The best order of 5 unequal ions in a linear harmonic trap

5 classical particles move on the x axis: 2 of kind A (charge q = 1, trap energy x²), 2 of kind B (charge q = 1, trap energy 2x²) and 1 of kind C (charge q = 2, trap energy 0.5x²). A pair at distance r adds qq′/r. Find the order in the ground state, and enclose its energy E₀.

Bounds, including the cost of other orders, are rounded outwards (lower ones down, upper ones up), and the closest rival's energy down and its slack up. Percentages come from the printed bounds.

Clusters first. Write each trap energy as kx²/2. The k total 13, so Lagrange's identity bounds the trap energy below by Σ_pairs kk′r²/26, and each pair can be minimized alone.
pair | number | energy | best r | minimum
AA | 1 | (2/13)r² + 1/r | 1.481 | 1.0127
AB | 4 | (4/13)r² + 1/r | 1.176 | 1.2759
AC | 2 | (1/13)r² + 2/r | 2.351 | 1.2759
BB | 1 | (8/13)r² + 1/r | 0.933 | 1.6075
BC | 2 | (2/13)r² + 2/r | 1.866 | 1.6075
So E₀ ≥ 13.49. The sum of a triple's three such pair energies has the minimum (certified as below) ABA 3.731 (×2), AAC 3.769 (×1), ABB 4.480 (×2), ABC 4.220 (×4), BBC 5.000 (×1). Each pair lies in 3 triples, and dividing the total by 3 gives E₀ ≥ 14.02. The 5 clusters of 4, divided by 3, give 14.62.

In a fixed order each pair energy is convex in x′ − x, so it lies above its tangent at trial positions, a constant force qq′/r². The particles then decouple. With G the net force on one from the others, minimizing kx²/2 − Gx gives E ≥ E_trial − Σ (kx − G)²/(2k) for that whole order. Take ABBAC at −1.3, −0.5, 0.1, 0.8, 2.1. For each later particle, a row gives the distance, the pair energy and the force on that particle.
A₁ | 0.8, 1.25, 1.563 | 1.4, 0.7143, 0.51 | 2.1, 0.4762, 0.227 | 3.4, 0.5882, 0.173
B₂ | 0.6, 1.6667, 2.778 | 1.3, 0.7692, 0.592 | 2.6, 0.7692, 0.296
B₃ | 0.7, 1.4286, 2.041 | 2, 1, 0.5
A₄ | 1.3, 1.5385, 1.183
particle | G | kx | slack
A₁ | −2.473 | −2.6 | 0.0040
B₂ | −2.103 | −2 | 0.0013
B₃ | 0.747 | 0.4 | 0.015
A₄ | 1.677 | 1.6 | 0.0015
C₅ | 2.152 | 2.1 | 0.0014
The rows' pair energies sum to 3.0287 + 3.2051 + 2.4286 + 1.5385, and the trap adds 5.0550. The minimum for ABBAC is therefore in [15.232, 15.256].

trial for ABBAC | lower | upper | gap/E₀
equal spacing 0.9 from −1.5, matched to the equilibrium | 11.6 | 16.3 | 31%
equilibrium rounded to 0.1 | 15.232 | 15.256 | 0.16%
equilibrium rounded to 0.01 | 15.2424 | 15.2446 | 0.014%
equilibrium rounded to 0.001 | 15.2442272 | 15.2442357 | 5.6×10⁻⁵%
Measured from the final upper bound, the cluster bounds leave 12%, 8.0% and 4.1%.

The closest rival, AABBC, taken at −1.42, −0.69, −0.04, 0.59, 1.98, has the unbalanced forces 0.018, −0.001, 0.042, −0.018, −0.001, so it can't go below its energy less its slack, 15.417 − 0.001 = 15.416. Certifying all 16 orders (up to reflection) at their equilibria, in interval arithmetic, took 0.04 s.
rank | order | spacings | E, at least
1 | ABBAC | 0.79, 0.62, 0.70, 1.30 | 15.2442340
2 | AABBC | 0.73, 0.65, 0.63, 1.39 | 15.417
3 | ABABC | 0.78, 0.59, 0.60, 1.38 | 15.789
4 | BABAC | 0.60, 0.61, 0.69, 1.30 | 16.29
5 | BBAAC | 0.63, 0.60, 0.66, 1.28 | 16.34
6 | BAABC | 0.58, 0.59, 0.59, 1.37 | 16.89
7 | ABBCA | 0.78, 0.61, 0.88, 0.83 | 17.83
8 | ACBAB | 0.82, 0.88, 0.60, 0.58 | 18.96
9 | ACABB | 0.80, 0.85, 0.59, 0.62 | 19.09
10 | ABCBA | 0.76, 0.72, 0.72, 0.76 | 19.28
11 | AABCB | 0.71, 0.64, 0.77, 0.69 | 19.61
12 | AACBB | 0.68, 0.75, 0.73, 0.61 | 20.05
13 | ABACB | 0.76, 0.57, 0.76, 0.67 | 20.16
14 | ABCAB | 0.76, 0.70, 0.72, 0.56 | 20.58
15 | BAACB | 0.56, 0.57, 0.75, 0.66 | 21.42
16 | BACAB | 0.55, 0.71, 0.71, 0.55 | 21.91
The first equilibrium's energy is at most 15.2442341. So 15.2442340 ≤ E₀ ≤ 15.2442341, and the ground state is ABBAC. Any inequivalent order costs at least 0.17 more, about 1.1% of E₀.